Raising a lower bound one operator at a time: 7 electrons in 5 orbitals of F···H···AlH₂ with H1 1.63 Å from F and 1.60 Å from Al

The reacting complex F···H···AlH₂, with H1 1.63 Å from F and 1.60 Å from Al, in a straight line. It lies in the yz plane. We keep 7 electrons in 5 localized ROHF/6-31G* orbitals of the doublet, and freeze the other 18. Filled in the mean field: 1 = σ(H1–Al), 2 = px(F), 3 = py(F). Half filled: 4 = pz(F). Empty: 5 = σ*(H1–Al).

Let a_p and b_p remove an up and a down electron from orbital p, and E_pq = a_p†a_q + b_p†b_q. Then H = Σ h_pq E_pq + ½ Σ (pq|rs) (E_pq E_rs − δ_qr E_ps) is defined by these rounded integrals, with h_pq = h_qp and (pq|rs) = (qp|rs) = (rs|pq). Any others are set to zero. That can drop small repulsion integrals, apart from their mean field, which we add to h. With that and the rounding, this H is only a model of the active space. Energies are in millihartree.
h11 = −2578, h22 = −4564, h33 = −4563, h44 = −4444, h55 = −1602, h14 = 631, h15 = −330, h45 = −328
(11|11) = 534, (11|22) = 303, (11|33) = 303, (11|44) = 337, (11|55) = 452, (22|22) = 917, (22|33) = 825, (22|44) = 799, (22|55) = 238, (33|33) = 916, (33|44) = 799, (33|55) = 238, (44|44) = 859, (44|55) = 266, (55|55) = 425
(12|12) = 4, (13|13) = 4, (14|14) = 56, (15|15) = 106, (23|23) = 46, (24|24) = 44, (34|34) = 44, (45|45) = 16
(11|14) = 46, (11|15) = 111, (11|45) = 18, (22|14) = −139, (22|15) = 41, (22|45) = 77, (33|14) = −139, (33|15) = 41, (33|45) = 77, (44|14) = −145, (44|15) = 47, (44|45) = 83, (55|14) = 45, (55|15) = 90, (55|45) = 9
(12|24) = −11, (13|34) = −11, (14|15) = 5, (14|45) = −19, (15|45) = 23, (24|25) = 5, (34|35) = 5

E₀ is the lowest energy of this finite-basis H for 7 electrons with total spin 1/2. ⟨H⟩ is linear in the moments γ_pq = ⟨E_pq⟩ and Γ(pq|rs) = ⟨E_pq E_rs⟩ − δ_qr γ_ps, the spin-free one- and two-electron reduced density matrices (RDMs). As H is real, we can take the state to be real, with γ_pq = γ_qp and Γ(pq|rs) = Γ(rs|pq) = Γ(qp|sr). Minimizing ⟨H⟩ over all values of the moments that meet a chosen set of necessary conditions is a semidefinite program, and gives a lower bound (the variational 2-RDM method, or bootstrap).

Our operators are the excitations E_pq, the triplet excitations M_pq = √6 b_p†a_q, the singlet pairs S_pq = b_q a_p + b_p a_q, the triplet pairs T_pq = √6 a_q a_p, the hole pairs S† and T†, and c_p = √2 a_p and c†. The square roots only clear fractions. Averaging a state over all directions of its spin leaves γ and Γ unchanged, so we always do so, for trial states too. Then γ and Γ determine the averages of our operators' products. Normal ordering gives
⟨E_pq†E_rs⟩ = δ_pr γ_qs + Γ(qp|rs)
⟨M_pq†M_rs⟩ = 3δ_pr γ_qs − Γ(qp|rs) − 2Γ(qs|rp)
⟨S_pq†S_rs⟩ = Γ(pr|qs) + Γ(ps|qr)
For holes, add 2δ_pq w_rs + 2δ_rs w_pq − δ_ps w_rq − δ_rq w_ps to each Γ(pq|rs), where w = δ − γ.

The N-representability conditions that we impose are:
- Sum rules, two for the number of electrons and one for the total spin: Σ γ_pp = 7, Σ_r Γ(pq|rr) = 6γ_pq and Σ Γ(pq|qp) = −12.
- Box bounds: 0 ≤ γ_pp ≤ 2, 0 ≤ Γ(pp|qq) ≤ 4, and any other γ is within ±1 and Γ within ±2.
- ⟨A†A⟩ ≥ 0 for each single operator A above.
- The square O†O has ⟨O†O⟩ ≥ 0 for every real combination O of the operators in a chosen basis, so that their moment matrix ⟨A†B⟩ is positive semidefinite. It has a block for each type of operator, and the constant 1 counts as type E. Complete blocks give the P (S, T), Q (S†, T†) and G (E, M) conditions.

This H is small enough to diagonalize, so we do that first. To make a trial state, we take the main kets of the exact lowest state, and optimize and round their amplitudes. This trial state, which we don't normalize, gives an upper bound. In its kets, pq creates the singlet pair a_p†b_q† + a_q†b_p†, pp creates a_p†b_p†, and a lone p creates a_p†.
ψ = 200|11 22 33 4⟩ − 18|22 33 55 4⟩ + 8|14 22 33 5⟩ + 5|22 33 55 1⟩ − 3|11 22 33 5⟩ + 3|15 22 33 4⟩
Its energy is U ≈ −16156.226, and its correlation energy, counted from its first ket, is 11.2. The orbitals hold 1.98, 2.00, 2.00, 1.00 and 0.02 electrons. By the gap we mean U minus the lower bound, and by a gain or loss a rise or fall of the lower bound. We also solve with complete blocks beforehand, and use that bound and E₀ to judge our progress and decide when to stop.

We start with the operators that come nearest to annihilating ψ, those whose ⟨A†A⟩ in ψ is under 0.7 times its average over all states with this number and spin:
Block E: all but the constant, E11, E22, E33, E41, E42, E43, E51, E52, E53 and E54
Block M: all but M41, M42, M43, M44, M51, M52, M53 and M54
Block S: S15, S25, S35, S44, S45, S55
Block S†: all but S45† and S55†
Block T: T15, T25, T35, T45
Block T†: all but T45†
Block c: c5
Block c†: c1†, c2†, c3†
The bound is then −16585.

At each step we look for single operators or small groups that would rule out the current minimizer, and shortlist them, mainly by cheap estimates that use ψ. We try each candidate by solving again, and keep the one that raises the bound most per operator. Those that we show or work through are picked afterwards: the winner, and a sample that favours large gains and violations. Choices are made before rounding, and ties or very near ties are broken arbitrarily. Gains, losses and computed bounds follow from the rounded gaps, so a very small gain or loss shows as zero. Moments, matrix entries, weights and other diagnostics are each rounded from unrounded values, so they can disagree in the last digits, or show as zero when small. Numbers are computed in floating point unless they are called proved. Proved bounds are rounded outwards, and the windows between them come from the printed numbers, as do percentages. By the minimizer we mean the optimal moments, taken near their analytic centre if they aren't unique.

The dual solution is a certificate: it writes ⟨H⟩ as the bound plus nonnegative terms, such as weighted squares. A term's slack is its value in ψ, so the slacks add up to the gap and show where the bound, or ψ, falls short. In a tight certificate, an operator's square can therefore have a large weight only if the operator nearly annihilates ψ. A certificate's split into squares isn't unique, so squares that we quote in different places can come from different splits.

Step 1. The gap is 429. We try 28 candidates.
Slack in each block or other part of the certificate, leaving out any that rounds to zero: box bounds 418, E 5, M 4, S 1, S† 1.
Terms with most slack, taking at most one from each block: 106(2 + Γ(15|15)) has 193; 46(2 + Γ(15|45)) has 91.
The off-diagonal moments that lower the minimizer's energy most, relative to ψ, are Γ(15|15) = −2 (−0.18 in ψ; coefficient 106 in ⟨H⟩, counting every term with this moment), Γ(15|45) = −2 (−0.02 in ψ; coefficient 46 in ⟨H⟩) and Γ(14|45) = 2 (0.07 in ψ; coefficient −38 in ⟨H⟩).
As a check, we then solve for each operator not yet in block E, with these gains: the constant → 0; E11 → 0; E22 → 0; E33 → 0; E41 → 92; E42 → 20; E43 → 20; E51 → 299; E52 → 18; E53 → 18; E54 → 164.
And for each not yet in block M: M41 → 62; M42 → 20; M43 → 20; M44 → 74; M51 → 309; M52 → 18; M53 → 18; M54 → 137.
And for each not yet in block S: S11 → 217; S12 → 0; S13 → 0; S14 → 164; S22 → 20; S23 → 0; S24 → 0; S33 → 20; S34 → 0.
And for each not yet in block S†: S45† → 134; S55† → 289.
And for each not yet in block T: T12 → 0; T13 → 0; T14 → 46; T23 → 0; T24 → 0; T34 → 0.
And for each not yet in block T†: T45† → 59.
The best of these is also the best of our candidates. We keep M51, which moves an electron from σ(H1–Al) to σ*(H1–Al) and flips its spin. To see why M15 and M51 go together, note that M15|22 33 55 4⟩ = −M51|11 22 33 4⟩. These kets have amplitudes −18 and 200 in ψ, so they cancel in M15 − 0.09 M51. Its square averages to 0.0066 in ψ, against 0.055 for M15 alone. The new certificate has M51 in the square of M15 + 0.43 M45 − 0.14 M51 − 0.11 M11 + …, with weight 123, and its cross terms with M51 supply all of the coefficient 106 of Γ(15|15) in ⟨H⟩.

Step 2. The gap is 120.3. We try 28 candidates, and show 9.
Terms with most slack: 38(2 − Γ(14|45)) has 73; 10(2 + Γ(24|25)) has 20; 10(2 + Γ(34|35)) has 20.
(a) The minimizer has Γ(24|25) = −2 (0.00 in ψ; coefficient 10 in ⟨H⟩), γ22 = 1.98, γ44 = 1.02, γ55 = 0.05, Γ(22|22) = 1.96, Γ(44|55) = 0.06 and Γ(45|54) = −0.04. For O = S22† + 0.9 S45†,
⟨O†O⟩ = [4 − 4γ22 + 2Γ(22|22)] + 0.81[2 − γ44 − γ55 + Γ(44|55) + Γ(45|54)] + 3.6Γ(24|25) = 0.00 + 0.77 − 7.20 = −6.43, against 0.80 in ψ.
Adding S45† would constrain Γ(14|45), Γ(24|25) and Γ(34|35), whose box-bound terms have slack 73 + 20 + 20 = 113. It gains 105.7.
(b) The minimizer has Γ(22|44) = 2.00, Γ(22|55) = 0.08, Γ(24|42) = −1.00 and Γ(25|52) = −0.03. For O = M25 − 0.8 M42,
⟨O†O⟩ = [3γ55 − 2Γ(22|55) − Γ(25|52)] + 0.64[3γ22 − 2Γ(22|44) − Γ(24|42)] + 4.8Γ(24|25) = 0.02 + 1.88 − 9.60 = −7.70, against 1.9 in ψ.
Adding M42 would constrain Γ(24|25), whose box-bound term has slack 20. It gains 19.3.
Gains from other candidates: E41 → 67.4; E42 → 18.2; E54 → 68.6; M44 → 72.8; S14 → 65.9; S33 → 19.5; T45† → 53.3.
We keep S45†, which puts a singlet pair into pz(F) and σ*(H1–Al). The new certificate has S45† in the square of S14† − 0.29 S45† − 0.13 S22† − 0.13 S33† + …, with weight 65, and its cross terms with S45† supply all of the coefficient −38 of Γ(14|45) in ⟨H⟩.

If a square averages to −v at the minimizer, forcing it up to zero should raise the bound by about kv²/2, where k is its stiffness. A new operator often gains more than that, since it allows other squares too. One extra solve gives the stiffness of every square: 1/k = gᵀ(∇²Φ)⁻¹g, where g is the gradient of that average with respect to the independent moments, and Φ = −μ Σ log det is the interior-point solver's barrier, summed over the blocks and scalar inequalities, at the central path's point with μ = gap/200. These estimates can be a poor guide, so we leave them out at steps where box bounds account for much of the gap, and out of a step's table, or its set of worked examples, if that has an estimate far above the gap.

Step 3. The gap is 14.62. We try 19 candidates, and show 10.
(a) The minimizer has Γ(14|45) = 0.36 (0.07 in ψ; coefficient −38 in ⟨H⟩), Γ(15|45) = −0.17 (−0.02 in ψ; coefficient 46 in ⟨H⟩), Γ(11|44) = 2.15, Γ(14|41) = −1.01, Γ(15|44) = −0.08, Γ(44|55) = 0.09, Γ(45|54) = −0.04, Γ(45|55) = 0.018 and Γ(55|55) = 0.05. For O = S45 − 0.9 S55 − 0.5 S14,
⟨O†O⟩ = [Γ(44|55) + Γ(45|54)] + 1.62Γ(55|55) + 0.25[Γ(11|44) + Γ(14|41)] − 3.6Γ(45|55) − [Γ(14|45) + Γ(15|44)] + 1.8Γ(15|45) = 0.05 + 0.08 + 0.29 − 0.06 − 0.28 − 0.31 = −0.23, against 0.19 in ψ.
Adding S14 would give the enlarged matrix the lowest eigenvalue −0.13, whose eigenvector's square has stiffness 450, which suggests a gain of 3.8. It gains 4.53.
(b) The minimizer has Γ(11|11) = 1.914 (1.98 in ψ), Γ(15|15) = −0.28 (−0.18 in ψ; coefficient 106 in ⟨H⟩), γ11 = 1.957 and γ55 = 0.07. For O = S11† + 0.1 S55†,
⟨O†O⟩ = [4 − 4γ11 + 2Γ(11|11)] + 0.01[4 − 4γ55 + 2Γ(55|55)] + 0.4Γ(15|15) = 0.000 + 0.038 − 0.112 = −0.074, against 0.0004 in ψ.
Adding S55† would give eigenvalue −0.13 and stiffness 700, so we expect 5.9. It gains 7.71.
(c) The minimizer has Γ(11|55) = 0.061 (0.00 in ψ), γ44 = 1.10, γ55 = 0.073, Γ(15|51) = −0.031 and Γ(44|44) = 0.21. For O = M15 + 0.2 M44 − 0.1 M51,
⟨O†O⟩ = [3γ55 − 2Γ(11|55) − Γ(15|51)] + 0.04[3γ44 − 3Γ(44|44)] + 0.01[3γ11 − 2Γ(11|55) − Γ(15|51)] − 0.36[2Γ(14|45) + Γ(15|44)] + 0.6Γ(15|15) = 0.128 + 0.107 + 0.058 − 0.230 − 0.168 = −0.105, against 0.081 in ψ.
Adding M44 would give eigenvalue −0.12 and stiffness 1300, so we expect 9.4. It gains 8.26.
Gains from other candidates: E22 → 0.46; E33 → 0.46; E41 → 4.38; E54 → 3.34; M44 and M54 → 11.70; M54 → 4.33; T45† → 1.48.
We keep M44, which flips the spin in pz(F). The new certificate has M44 in the square of M15 + 0.33 M45 + 0.14 M14 − 0.14 M51 + 0.07 M44 + …, with weight 132, and its cross terms with M44 supply −33 of the coefficient −38 of Γ(14|45) in ⟨H⟩.

Step 4. The gap is 6.36. We try 22 candidates, and show 6.
Terms with most slack: the square of M15 + 0.89 M45 + 0.32 M55 − 0.18 M51 + … with weight 55 has 4.0.
The minimizer has Γ(15|45) = −0.15 (−0.02 in ψ; coefficient 46 in ⟨H⟩) and Γ(15|51) = −0.026 (−0.003 in ψ; coefficient 106 in ⟨H⟩). For A = E15, B = E54, C = E51 and D = E22,
⟨A†A⟩ = γ55 + Γ(15|51) = 0.030
⟨A†B⟩ = Γ(15|45) = −0.155, ⟨B†B⟩ = γ44 + Γ(45|54) = 1.01
⟨A†C⟩ = Γ(15|15) = −0.219, ⟨B†C⟩ = γ14 + Γ(15|54) = −0.02, ⟨C†C⟩ = γ11 + Γ(15|51) = 1.94
⟨A†D⟩ = Γ(15|22) = 0.03, ⟨B†D⟩ = Γ(22|45) = −0.08, ⟨C†D⟩ = Γ(15|22) = 0.03, ⟨D†D⟩ = γ22 + Γ(22|22) = 3.87
So O = A + 0.2B + 0.1C − 0.01D has ⟨O†O⟩ = −0.017, against 0.032 in ψ.
Adding E22, E51 and E54 would give eigenvalue −0.068 and stiffness 540, so we expect 1.2. They gain 2.58, and separately they gain 0.21, 0.43 and 0.15.
Other candidates:
add | lowest eigenvector of the enlarged matrix | eigenvalue −v | eigenvector's square in ψ | k | kv²/2 | gain
E11, E51 | 0.6 E15 + 0.6 E45 + 0.5 E44 − 0.2 E55 + … | −0.048 | 0.011 | 1200 | 1.4 | 1.71
E54 | 0.6 E15 + 0.6 E45 − 0.4 E14 + 0.2 E54 + … | −0.012 | 0.035 | 2200 | 0.16 | 0.15
M54 | 0.9 M15 + 0.2 M45 − 0.2 M55 − 0.2 M54 + … | −0.082 | 0.065 | 600 | 2.0 | 3.44
S14 | 0.9 S55 − 0.3 S45 + 0.3 S14 + 0.2 S44 + … | −0.087 | 0.066 | 400 | 1.5 | 1.19
S55† | 0.9 S11† + 0.4 S14† + 0.1 S55† − 0.04 S45† + … | −0.064 | 0.011 | 1300 | 2.7 | 2.31
We keep M54, which moves an electron from pz(F) to σ*(H1–Al) and flips its spin.

Step 5. The gap is 2.915. We try 18 candidates, and show 8.
Slack by part: M 1.75, S 0.37, S† 0.52, T† 0.28.
Terms with most slack: the square of M45 + 0.82 M55 + 0.56 M15 − 0.24 M14 + … with weight 22 has 1.0; the square of S11† + 0.82 S14† + 0.27 S44† − 0.26 S22† + … with weight 9.0 has 0.5; the square of T15† − 0.66 T14† with weight 22 has 0.28.
The minimizer has Γ(44|45) = −0.030 (0.000 in ψ; coefficient 166 in ⟨H⟩) and γ44 = 1.04 (1.00 in ψ). For A = E45, B = E15, C = E44 and D = 1,
⟨A†A⟩ = γ55 + Γ(45|54) = 0.018
⟨A†B⟩ = Γ(15|54) = −0.006, ⟨B†B⟩ = γ55 + Γ(15|51) = 0.024
⟨A†C⟩ = γ45 + Γ(44|45) = −0.075, ⟨B†C⟩ = Γ(15|44) = −0.025, ⟨C†C⟩ = γ44 + Γ(44|44) = 1.124
⟨A†D⟩ = γ45 = −0.045, ⟨B†D⟩ = γ15 = 0.004, ⟨C†D⟩ = γ44 = 1.040, ⟨D†D⟩ = 1
So O = A + 0.8B + 0.8C − 0.8D has ⟨O†O⟩ = −0.033, against 0.027 in ψ.
Adding the constant would give eigenvalue −0.015 and stiffness 4800, so we expect 0.54. It gains 0.295.
Other candidates:
add | eigenvector | −v | in ψ | k | kv²/2 | gain
E11 | 0.6 E45 + 0.5 E44 + 0.4 E15 − 0.3 E11 + … | −0.024 | 0.0088 | 3900 | 1.1 | 0.771
E22 | 0.7 E45 + 0.5 E15 + 0.5 E44 − 0.2 E22 + … | −0.016 | 0.014 | 2300 | 0.29 | 0.126
E51 | 0.8 E15 + 0.6 E45 − 0.2 E55 + 0.1 E51 + … | −0.0095 | 0.0080 | 4700 | 0.21 | 0.143
M41 | 0.9 M15 + 0.4 M45 + 0.2 M55 + 0.03 M41 + … | −0.0019 | 0.010 | 15000 | 0.027 | 0.068
S11 | 0.9 S55 + 0.3 S44 − 0.2 S45 + 0.1 S11 + … | −0.040 | 0.0047 | 2200 | 1.8 | 0.561
S55† | 0.9 S11† + 0.3 S14† + 0.3 S44† + 0.1 S55† + … | −0.046 | 0.0064 | 1400 | 1.5 | 0.811
T45† | 0.8 T15† − 0.6 T14† + 0.03 T45† | −0.0016 | 0.011 | 17000 | 0.022 | 0.033
We keep S55†, which puts a singlet pair into σ*(H1–Al). Note that S11†|22 33 55 4⟩ = S55†|11 22 33 4⟩. These kets have amplitudes −18 and 200 in ψ, so they cancel in S11† + 0.09 S55†. Its square averages to 0 in ψ, against 0.032 for S11† alone. The new certificate has S55† in the square of S44† + 0.79 S11† + 0.41 S15† + 0.09 S55† + …, with weight 24, and its cross terms with S55† supply 8.8 of the coefficient 16 of Γ(45|45) in ⟨H⟩.

Step 6. The gap is 2.104. We try 17 candidates.
Slack by part: M 1.30, S 0.33, S† 0.26, T† 0.21.
As a check, we then solve for each operator not yet in block E, with these gains: the constant → 0.191; E11 → 0.488; E22 → 0.062; E33 → 0.062; E41 → 0.022; E42 → 0.000; E43 → 0.000; E51 → 0.016; E52 → 0.000; E53 → 0.000; E54 → 0.000.
And for each not yet in block M: M41 → 0.045; M42 → 0.000; M43 → 0.000; M52 → 0.000; M53 → 0.000.
And for each not yet in block S: S11 → 0.426; S12 → 0.000; S13 → 0.000; S14 → 0.118; S22 → 0.000; S23 → 0.000; S24 → 0.000; S33 → 0.000; S34 → 0.000.
And for each not yet in block T†: T45† → 0.006.
The best of these is also the best of our candidates. We keep E11, which counts the electrons in σ(H1–Al). The sum E11 + E55 counts the electrons in σ(H1–Al) and σ*(H1–Al) together, and that number fluctuates much less than its parts: its variance is 0.00084 in ψ, against 0.035 for E11 alone. The new certificate has E11 in the square of E44 + 0.88 E45 − 0.67 E55 − 0.5 E11 + …, with weight 23.

Step 7. The gap is 1.616. We try 16 candidates, and show 7.
Terms with most slack: the square of M15 + 0.66 M45 + 0.63 M55 − 0.46 M11 + … with weight 24 has 0.50; the square of E44 + 0.88 E45 − 0.67 E55 − 0.5 E11 + … with weight 23 has 0.33; the square of S44† + 0.37 S15† − 0.34 S14† + 0.3 S11† + … with weight 108 has 0.14.
(a) The minimizer has γ45 = −0.0297 (−0.016 in ψ; coefficient −656 in ⟨H⟩), γ55 = 0.0263 (0.020 in ψ), γ11 = 1.9769, Γ(11|11) = 1.9735, Γ(11|45) = −0.0548, Γ(11|55) = 0.0076, Γ(45|54) = −0.004, Γ(45|55) = 0.0065 and Γ(55|55) = 0.0194. For O = E55 + 0.96 E11 − 0.5 E45 − 1.94,
⟨O†O⟩ = [γ55 + Γ(55|55)] + 0.9216[γ11 + Γ(11|11)] + 0.25[γ55 + Γ(45|54)] + 3.7636 + 1.92Γ(11|55) − Γ(45|55) − 3.88γ55 − 0.96Γ(11|45) − 3.7248γ11 + 1.94γ45 = 7.4556 (diagonal) − 7.4625 (cross terms) = −0.0069, against 0.0041 in ψ.
Adding the constant would give eigenvalue −0.0028 and stiffness 84000, so we expect 0.33. It gains 0.564.
(b) The minimizer has Γ(45|45) = −0.028 (0.000 in ψ; coefficient 16 in ⟨H⟩), Γ(14|14) = 0.00, Γ(15|15) = −0.19 and Γ(44|44) = 0.041. For O = S55 + 0.5 S44 + 0.1 S11,
⟨O†O⟩ = 2Γ(55|55) + 0.5Γ(44|44) + 0.02Γ(11|11) + 2Γ(45|45) + 0.4Γ(15|15) + 0.2Γ(14|14) = 0.039 + 0.021 + 0.039 − 0.056 − 0.076 + 0.000 = −0.033, against 0.0029 in ψ.
Adding S11 would give eigenvalue −0.026 and stiffness 560, so we expect 0.19. It gains 0.232.
Gains from other candidates: E33 → 0.401; E51 → 0.136; E54 → 0.111; M41 → 0.021; S14 → 0.018.
We keep the constant.

Step 8. The gap is 1.052. We try 10 candidates, and show 4.
Terms with most slack: the square of E55 + 0.91 E11 − 0.39 E45 − 1.51 + … with weight 117 has 0.34; the square of M15 + 0.16 M45 − 0.09 M51 + 0.07 M14 + … with weight 169 has 0.27; the square of S15† + 0.76 S44† + 0.71 S22† + 0.71 S33† + … with weight 65 has 0.14.
(a) The minimizer has Γ(45|45) = −0.022 (0.000 in ψ; coefficient 16 in ⟨H⟩), Γ(11|11) = 1.98, Γ(14|14) = 0.00, Γ(15|15) = −0.185, Γ(44|44) = 0.023 and Γ(55|55) = 0.021. For O = S55 + 0.6 S44 + 0.1 S11,
⟨O†O⟩ = 2Γ(55|55) + 0.72Γ(44|44) + 0.02Γ(11|11) + 2.4Γ(45|45) + 0.4Γ(15|15) + 0.24Γ(14|14) = 0.042 + 0.017 + 0.040 − 0.053 − 0.074 + 0.000 = −0.028, against 0.0029 in ψ.
Adding S11 would give eigenvalue −0.021 and stiffness 860, so we expect 0.19. It gains 0.104.
(b) The minimizer has γ15 = −0.0032 (−0.009 in ψ; coefficient −660 in ⟨H⟩), Γ(15|44) = −0.0141 (−0.009 in ψ; coefficient 94 in ⟨H⟩), γ44 = 1.0109 (0.999 in ψ), γ11 = 1.98, γ55 = 0.0221 and Γ(15|51) = −0.0018. For O = E15 + 0.6 E44 + 0.1 E51 − 0.6,
⟨O†O⟩ = [γ55 + Γ(15|51)] + 0.36[γ44 + Γ(44|44)] + 0.01[γ11 + Γ(15|51)] + 0.36 + 1.32Γ(15|44) + 0.2Γ(15|15) − 1.32γ15 − 0.72γ44 = 0.7723 (diagonal) − 0.7792 (cross terms) = −0.0069, against 0.00073 in ψ.
Adding E51 would give eigenvalue −0.0061 and stiffness 9000, so we expect 0.17. It gains 0.115.
Gains from other candidates: E41 → 0.091; M41 → 0.029.
We keep E51, which moves an electron from σ(H1–Al) to σ*(H1–Al). The new certificate has E51 in the square of E55 + 0.92 E11 − 0.03 E51 − 1.52 + …, with weight 82.

With 8 operators added, the bound is −16157.163 and the gap is 0.937. We stop here, because little is left to gain in this way.

To judge what completing one block would gain, we can add up kv²/2 over the negative eigenvectors that it would have at the last minimizer:
block | lowest eigenvalue | Σ kv²/2 | gain
E | −0.0018 | 0.030 | 0.098
M | −0.0011 | 0.015 | 0.031
S | −0.018 | 0.20 | 0.123
T | 0.0035 | 0 | 0.000
T† | 0 | 0 | 0.000
Completing every block, which gives all of P, Q and G, would leave a gap of 0.642. Adding the T1 and T2 conditions as well, ⟨O†O + OO†⟩ ≥ 0 for every cubic O, would leave 0.051.

To see which of the first 7 choices still matter, we take each out of the final basis in turn:
operators | gain when added | loss if removed now
M51 | 309 | 4.08
S45† | 105.7 | 40.4
M44 | 8.26 | 3.75
M54 | 3.44 | 1.600
S55† | 0.811 | 0.085
E11 | 0.488 | 0.829
1 | 0.564 | 0.543

A cheaper search takes the candidate with the highest score per operator at each step, without trying the others. Let −v be the lowest eigenvalue that the candidate's block would have at the minimizer, and s the average in ψ of that eigenvector's square. To offset the factors √6, we divide the violations in blocks M, T and T† by 3 before comparing them. From the same start, each score picks up to 8 operators, and stops sooner if it finds no candidate that fits. These are its picks, and the gap after each:
By the violation v: S45† → 295.3; S55† → 8.06; S11 → 5.77; S14 → 3.33; E41 → 2.814; E11 → 2.663; M44 and M51 → 1.695.
By the relative violation v/(v + s): S45† → 295.3; S14 → 203.2; S55† → 5.78; S11 → 3.33; E41 → 2.814; E42 → 2.811; E43 → 2.809; E51 → 2.674.
By their product v²/(v + s): S45† → 295.3; S55† → 8.06; S11 → 5.77; S14 → 3.33; E41 → 2.814; M44 and M51 → 1.863; E11 → 1.695.
The search above left 0.937 after 8 operators.

The sum-of-squares certificate for the conditions that we chose, rounded to rational numbers and verified in exact arithmetic, proves E₀ ≥ −16157.163. These are some of its main squares:
weight | operator | slack
182 | M15 − 0.16 M55 + 0.11 M45 + 0.09 M14 + … | 0.28
161 | S15† + 0.18 S11† + 0.13 S14† + … | 0.05
123 | S44† − 0.65 S14† + 0.12 S11† + … | 0.04
114 | E55 + 0.93 E11 − 0.37 E45 − 1.61 + … | 0.22
104 | S15 + 0.25 S45 − 0.07 S55 | 0.001
2.4 | E15 + 0.75 E44 + 0.42 E45 − 0.96 + … | 0.01
Since M15 puts an electron into the nearly full σ(H1–Al), it nearly annihilates ψ, and its square averages to only 0.055 there.

With the trial state, we have proved −16157.163 ≤ E₀ ≤ −16156.225, a window of 0.938, or 8.4% of ψ's correlation energy. Our earlier diagonalization gave E₀ ≈ −16156.274, so the lower bound is off by 0.889 and the upper by 0.049.